Weighted cluster bounds for the Hubbard model on the honeycomb lattice at n = 5/6

Spin-½ electrons move on an infinite two-dimensional lattice with sites A and B in each cell. Each cell's bonds, with the far end's cell offset in brackets, are A–B, B–A(1,0), B–A(0,1). Each site has three bonds.

  H = −Σ_bonds t T_ij + Σ_sites U d_i,

with T_ij = Σ_σ (c†_iσ c_jσ + h.c.), n_i = n_i↑ + n_i↓ and d_i = n_i↑ n_i↓. Here t = 1 and U = 2. There are n = 5/6 electrons per site, or 5/3 per cell, and e is the ground-state energy per site. How well do clusters of 2 to 8 sites, and stars, bound e from below?

Bounds are rounded outwards (lower ones down, upper ones up), and levels are rounded down unless marked “about”. Unless stated otherwise, gaps and percentages come from the printed numbers.

Single bonds. Sharing each site's terms equally among its bonds writes H as a sum of two-site operators h.
  3 per cell: h = −T_12 + (2/3)(d_1 + d_2). Its covalent and even ionic singlets form [[0, −2], [−2, 2/3]]. With N = 0 to 4 electrons the lowest levels are 0, −1, 1/3 − (1/3)√37 ≥ −1.6943, −1/3 and 4/3.
A bond holds N = 5/3 on average, and the cheapest mixture has N = 1 and 2, with weights 1/3 and 2/3, so e ≥ 3/2 × [1/3 × (−1) + 2/3 × (−1.6943)] = −2.1943.

Stars. Give each site its own terms, with μ = 0.5, and half of each of its bonds. Its neighbours then enter through a single orbital 2, with hopping ½√(Σt²).
  Σt² = 3 × 1², so h = −√0.75 T_12 + 2 d_1 − 0.5 n_1, with lowest levels 0, −0.25 − 0.25√13 ≥ −1.1514, −1.8421, 0.25 − 0.25√21 ≥ −0.8957 and 1 for N = 0 to 4.
So e ≥ [2 × (−1.8421) + 0.5 × 5/3]/2 ≥ −1.4255.

Upper bounds come from trial states. Uncorrelated sites, filled at random so as to minimize just the on-site terms, have energy 0. A Hartree–Fock state with no appreciable local spins and about equal densities on all sites gives e ≤ −1.1264. Separate strips holding 11/12 of the bonds, in matrix-product states of bond dimension 120, give e ≤ −1.0703. A gap is the distance from a lower bound to −1.1264, relative to the energy 1.1264 gained over the uncorrelated sites.

Anderson's clusters. Averaging a ground state over the lattice's symmetries keeps its energy and gives equivalent terms equal means. All sites are equivalent. So if a cluster operator h has the same total coefficient, for each type of term, as one cell of H − μ Σ n_i, then 2e − (5/3)μ = ⟨h⟩, which is at least the lowest level λ of h over all sectors of particle number and Sᶻ. Each bound has its own best μ, and a cluster's means refer to a mixture of the lowest states of h with the right density. The table gives the lower bound on e when each total is shared equally, and when the shares are optimized. Sites are named by position, so B10 is site B of cell (1,0).
row | sites | shape | bonds | largest sector | equal weights | optimized | gap | seconds
(a) | A00 B00 A01 | path | 2 | 9 | −1.8221 | −1.7906 | 59% | <0.1
(b) | A00 B00 A01 A10 | star | 3 | 36 | −1.4864 | −1.4249 | 27% | <0.1
(c) | A01 B01 A10 B10 A11 | path | 4 | 100 | −1.7355 | −1.6526 | 47% | 0.1
(d) | A00 B00 A01 B01 A10 | tree | 4 | 100 | −1.6406 | −1.4234 | 26% | 0.2
(e) | B00 A01 B01 A10 B10 A11 | 6-ring | 6 | 400 | −1.4579 | −1.4579 | 29% | 0.1
(f) | A01 B01 A02 B10 A11 B11 | tree | 5 | 400 | −1.5099 | −1.3978 | 24% | 0.3
(g) | A00 B00 A01 B01 A10 B10 A11 | 6-ring, one dangling site | 7 | 1225 | −1.5148 | −1.4094 | 25% | 2
(h) | A01 B01 A02 B02 B10 A11 B11 | tree | 6 | 1225 | −1.5704 | −1.3911 | 23% | 1
(i) | A01 B01 A02 B02 B10 A11 B11 A12 | 6-ring, two dangling sites | 8 | 4900 | −1.4856 | −1.3826 | 23% | 9
(j) | A01 B01 A02 A10 B10 A11 B11 A20 | tree | 7 | 4900 | −1.4989 | −1.3540 | 20% | 4
With equal weights (c), (d), (f), (g), (h), (i) and (j) each lose to some smaller cluster. Optimized, (b) with 4 sites beats every equal-weight row. At equal size, optimized (f) beats (e), (h) beats (g) and (j) beats (i) despite having fewer bonds.

Number the sites as listed, from 1. Row (a) has bonds 12 23. Its optimized weights, at μ = 0.33, round to
  h = −3(T_12 + T_23)/2 + 1.25(d_1 + d_3)/2 + 2.75 d_2 − 0.36(n_1 + n_3)/2 − 0.3 n_2.
With 0, 1, 2, … electrons the lowest levels are about 0.00, −2.36, −4.130, −4.132, −3.81, −1.11, 2.68. The proved minimum gives e ≥ [−4.1318 + 0.33 × 5/3]/2 = −1.7909. A separate certificate, not shown, has less rounded coefficients, and its own minimum over all particle numbers gives −1.7906.

Row (d) has bonds 12 23 25 34. Its optimized weights, at μ = 0.41, round to
  h = −1.94(T_12 + T_25)/2 − 1.02 T_23 − 0.04 T_34 + 0.18(d_1 + d_5)/2 + 3.45 d_2 + 0.33 d_3 + 0.04 d_4 − 0.04(n_1 + n_5)/2 − 0.72 n_2 − 0.06 n_3.
The levels are about 0.00, −2.12, −3.494, −3.526, −3.532, −3.530, −3.48, −3.41, −3.24, −1.22, 2.36. The proved minimum gives e ≥ [−3.5320 + 0.41 × 5/3]/2 ≥ −1.4244. A separate certificate with less rounded coefficients gives −1.4234.

Row (f) has bonds 12 23 25 45 56. Its optimized weights, at μ = 0.28, round to
  h = −1.95(T_12 + T_23 + T_45 + T_56)/4 − 1.05 T_25 + 0.69(d_1 + d_3 + d_4 + d_6)/4 + 3.31(d_2 + d_5)/2 − 0.19(n_1 + n_3 + n_4 + n_6)/4 − 0.37(n_2 + n_5)/2.
The levels are about 0.00, −1.55, −2.69, −2.99, −3.263, −3.261, −3.262, −3.17, −3.08, −2.55, −1.96, 0.18, 2.88. The proved minimum gives e ≥ [−3.2629 + 0.28 × 5/3]/2 ≥ −1.3982. A separate certificate with less rounded coefficients gives −1.3978.

Row (j) has bonds 12 23 26 45 56 58 67. In its certificate, at μ = 0.2, h is the sum over rows of the coefficient times the average of the operators.
operators | equal share | mean at equal shares (uncertified) | optimized coefficient, rounded
T_ij, total −3:
  T_12, T_23, T_45, T_58 | 4/7 | 1.28 | −1.34
  T_26, T_56 | 2/7 | 0.71 | −1.4
  T_67 | 1/7 | 1.66 | −0.26
d_i, total 4:
  d_1, d_3, d_4, d_8 | 1/2 | 0.07 | 0.28
  d_2, d_5 | 1/4 | 0.19 | 2.3
  d_6 | 1/8 | 0.21 | 1.28
  d_7 | 1/8 | 0.16 | 0.14
n_i, total −0.4:
  n_1, n_3, n_4, n_8 | 1/2 | 0.71 | −0.09
  n_2, n_5 | 1/4 | 0.94 | −0.31
  n_6 | 1/8 | 1.00 | −0.05
  n_7 | 1/8 | 0.95 | 0.05
The levels are about 0.00, −1.22, −2.19, −2.62, −2.97, −3.024, −3.041, −3.041, −3.041, −3.006, −2.97, −2.73, −2.46, −1.79, −0.80, 1.02, 3.20. The proved minimum gives e ≥ [−3.0415 + 0.2 × 5/3]/2 ≥ −1.3541. A separate certificate with less rounded coefficients gives −1.3540. Equal weights let ⟨T_67⟩ exceed ⟨T_26⟩ by 0.95, and the optimum brings both to about 1.07.

Reweighting (j) gains 0.1449, or 39% of its gap at equal weights. By the unrounded bounds of separate runs, reweighting only T_ij gives 54% of that gain, only d_i gives 32% and only n_i gives 31%. Reweighting all but T_ij gives 43%, all but d_i gives 70% and all but n_i gives 98%.

The gap 0.2276 of (j) splits among the terms of H by the difference of their uncertified means:
term | coefficient per site | mean in the bound | in the best trial state | part of the gap
T_ij | −1.5 | 1.070 | 0.982 | 0.132
d_i | 2 | 0.126 | 0.174 | 0.096

Result: −1.3540 ≤ e ≤ −1.1264, a gap of 20%. The lower bound comes from the separate certificate for row (j).